Weighted clusters for the SU(3) Heisenberg model on a modulated square-octagon lattice, J = (1, 0.5, 0.8, 1)

SU(3) spins, each with three colours, sit on an infinite square-octagon lattice with a periodic pattern of couplings. Its 2D cell has four sites (A1, A2, B1, B2), and A2(0,−1) is A2 shifted by (0,−1) cells. Each cell's six bonds form four symmetry classes:
class 1, J₁ = 1: A1–B1, A2–B2 (making dimers)
class 2, J₂ = 0.5: A1–A2(0,−1) (making dimers)
class 3, J₃ = 0.8: A1–B2, A2–B1 (making dimers)
class 4, J₄ = 1: B1–B2(1,0) (making dimers)
H = Σ J Pᵢⱼ counts each bond once. Pᵢⱼ swaps two sites' colours. Bound the ground-state energy per site, e.

Bounds are rounded outwards (lower ones down, upper ones up). Unless stated otherwise, gaps and percentages come from the printed numbers.

Let p₁, p₂, p₃, p₄ be the means of ⟨P⟩ over each class. Then e = 0.5 p₁ + 0.125 p₂ + 0.4 p₃ + 0.25 p₄. The contents of Young diagrams with at most three rows show p₁ ≥ −1 on a bond, p₁ + p₂ + p₃ ≥ −2 on a three-arm star (A1, B1, B2, A2(0,−1)), p₁ + p₃ + p₄ ≥ −2 on a three-arm star (B1, A1, A2, B2(1,0)) and 2p₁ + 2p₃ ≥ −2 on a square (A1, A2, B1, B2). Multiplying by 0.1, 0.125, 0.25 and 0.0125 and summing gives e ≥ −0.8750.

Any state bounds e from above. These repeat a unit along the given cell vectors, perhaps with commuting or disjoint gates on top, so that interval arithmetic can evaluate them on the infinite lattice.
optimized unit | repeated by | e ≤
eight unentangled spins | (2,0) (0,1) | 10⁻⁶
two 10-site clusters | (2,1) (1,−2) | −0.5034
two 10-site clusters joined by four 3-site and one 2-site gate | (2,−1) (1,2) | −0.5445

For Anderson's cluster bound, spread one cell's total couplings, 2 for p₁, 0.5 for p₂, 1.6 for p₃ and 1 for p₄, over the matching terms in a cluster, to make an operator W. Averaged over its symmetry copies, ⟨W⟩ = 4e in the ground state, so e ≥ λ/4 for its lowest eigenvalue λ. The weights can be tuned, and other terms added with weights that cancel over equivalent places, since neither changes that average. These are four of 28 clusters tried with tuned weights, each the best trade-off of bound and simplicity in its size range, except II, picked as a weaker contrast:
I, A1 with its three neighbours and three further sites: A1, A2(0,−1), B1, B2, A2, B1(−1,0), B2(1,0)
II, an octagon: A1, B1, B2(1,0), A1(1,0), A2(1,−1), B2(1,−1), B1(0,−1), A2(0,−1)
III, B1 with its three neighbours and five further sites: B1, B2(1,0), A1, A2, B2, A1(0,1), A1(1,0), A2(0,−1), B1(−1,0)
IV, B1 with its three neighbours and seven further sites: B1, B2(1,0), A1, A2, B2, A1(0,1), A1(1,0), A2(0,−1), A2(1,0), B1(1,0), B1(−1,0)

The table has certified lower bounds on e, with the number of free weights in brackets. The gap is from a row's best bound to the best trial state's energy, relative to 0.9695, that state's depth below the infinite-temperature energy 0.425.
cluster | sites | bonds by class | equal weights | tuned weights | added pair terms | added three-site terms | gap | seconds
I | 7 | 2+1+2+2 | −0.7461 | −0.7356 (3) | −0.7147 (6) | −0.7142 (16) | 18% | 0.5
II | 8 | 2+2+2+2 | −0.9671 | none free | none free | none free | 44% | 0.1
III | 9 | 2+2+3+2 | −0.7843 | −0.7096 (5) | −0.7064 (14) | −0.7053 (44) | 17% | 3
IV | 11 | 4+2+4+2 | −0.7021 | −0.6666 (8) | −0.6589 (24) | not run | 12% | 9
On IV, tuned weights close 23% of the gap from −0.7021 and added pair terms 4.9%. The 7 sites of I beat the 8 of II by 0.2529.

Number the sites of IV from 1 to 11. Each row's terms share its weight evenly.
for | terms | equal weight | mean in a ground state of that W | tuned weight
p₁ | 1–3 | 0.5 | −0.587 | 0.9
p₁ | 2–9 | 0.5 | −0.712 | 0.494
p₁ | 4–5 | 0.5 | −0.603 | 0.476
p₁ | 7–10 | 0.5 | −0.958 | 0.13
p₂ | 3–8 | 0.25 | −0.692 | 0.289
p₂ | 4–6 | 0.25 | −0.574 | 0.211
p₃ | 1–4 | 0.4 | −0.241 | 0.619
p₃ | 2–7 | 0.4 | 0.159 | 0.367
p₃ | 3–5 | 0.4 | −0.215 | 0.46
p₃ | 9–10 | 0.4 | −0.379 | 0.154
p₄ | 1–2 | 0.5 | −0.664 | 0.8
p₄ | 5–11 | 0.5 | −0.919 | 0.2
Equal weights let p₃ be −0.379 on 9–10 but 0.159 on the equivalent 2–7. Tuning gives these two terms the weights 0.15 and 0.37, and both means become −0.250 in a mixture of the tuned W's lowest states. For the Young diagrams [5,3,3], [4,4,3], [5,4,2], [6,3,2], [5,5,1], W's lowest levels are −2.6662, −2.6661, −2.6578, −2.4397, −2.3876, and no other sector goes below the least of them. With these rounded weights, interval Cholesky factorization proves W ≥ −2.6662, so e ≥ −0.6666.

That optimum still tells apart operators that the lattice makes equivalent. Added terms equalize the sets (a), (b) and (c) in turn, each the best of up to four tried, using three of the 16 further free weights.
set | added terms | mean just before its turn | weight
(a) | P on 1–8 | 0.022 | 0.097
(a) | P on 5–6 | −0.151 | −0.097
(b) | P on 1–5 | 0.612 | 0.026
(b) | P on 2–10 | 0.253 | −0.026
(c) | P on 1–6 | 0.240 | 0.048
(c) | P on 5–8 | 0.078 | −0.048
The twelve earlier weights are now 0.891, 0.522, 0.454, 0.133, 0.248, 0.252, 0.69, 0.347, 0.383, 0.18, 0.943, 0.057. With this rounding, W ≥ −2.6464, so e ≥ −0.6616, a gain of 0.005. With unrounded weights, the three steps bring 50%, 29% and 21% of the gain. The table's −0.6589 comes from a separate certificate, with all 24 free weights tuned to seven decimals.

The best lower bound is the table's entry for IV with added pair terms, whose certificate isn't printed. So −0.6589 ≤ e ≤ −0.5445, which is 0.5445 to 0.6589 below the unentangled state's 0. Diagonalizing 8 sites with periods (1,1) (1,−1) gives an uncertified −0.5317, which the upper bound rules out for the infinite lattice.
uncertified mean | optimum of cluster IV | best trial state | difference × coefficient in e
p₁ | −0.6071 | −0.6131 | −0.0030
p₂ | −0.7074 | 0.0316 | 0.0924
p₃ | −0.2479 | −0.1638 | 0.0336
p₄ | −0.6708 | −0.7055 | −0.0087
The last column adds up to 0.1143, which differs from cluster IV's gap of 0.1144 owing to rounding.

Retuning cluster III, without added terms, at other values of J₂ gives these bounds, beside its uncertified means:
J₂ | e ≥ | p₁ | p₂ | p₃ | p₄
−0.1 | −0.7097 | −0.85 | 0.49 | −0.10 | −0.93
0.1 | −0.6952 | −0.84 | 0.06 | −0.11 | −0.93
0.3 | −0.6971 | −0.79 | −0.14 | −0.15 | −0.91
0.7 | −0.7323 | −0.69 | −0.54 | −0.22 | −0.81
0.9 | −0.7631 | −0.66 | −0.68 | −0.24 | −0.75
1.3 | −0.8394 | −0.62 | −0.83 | −0.25 | −0.64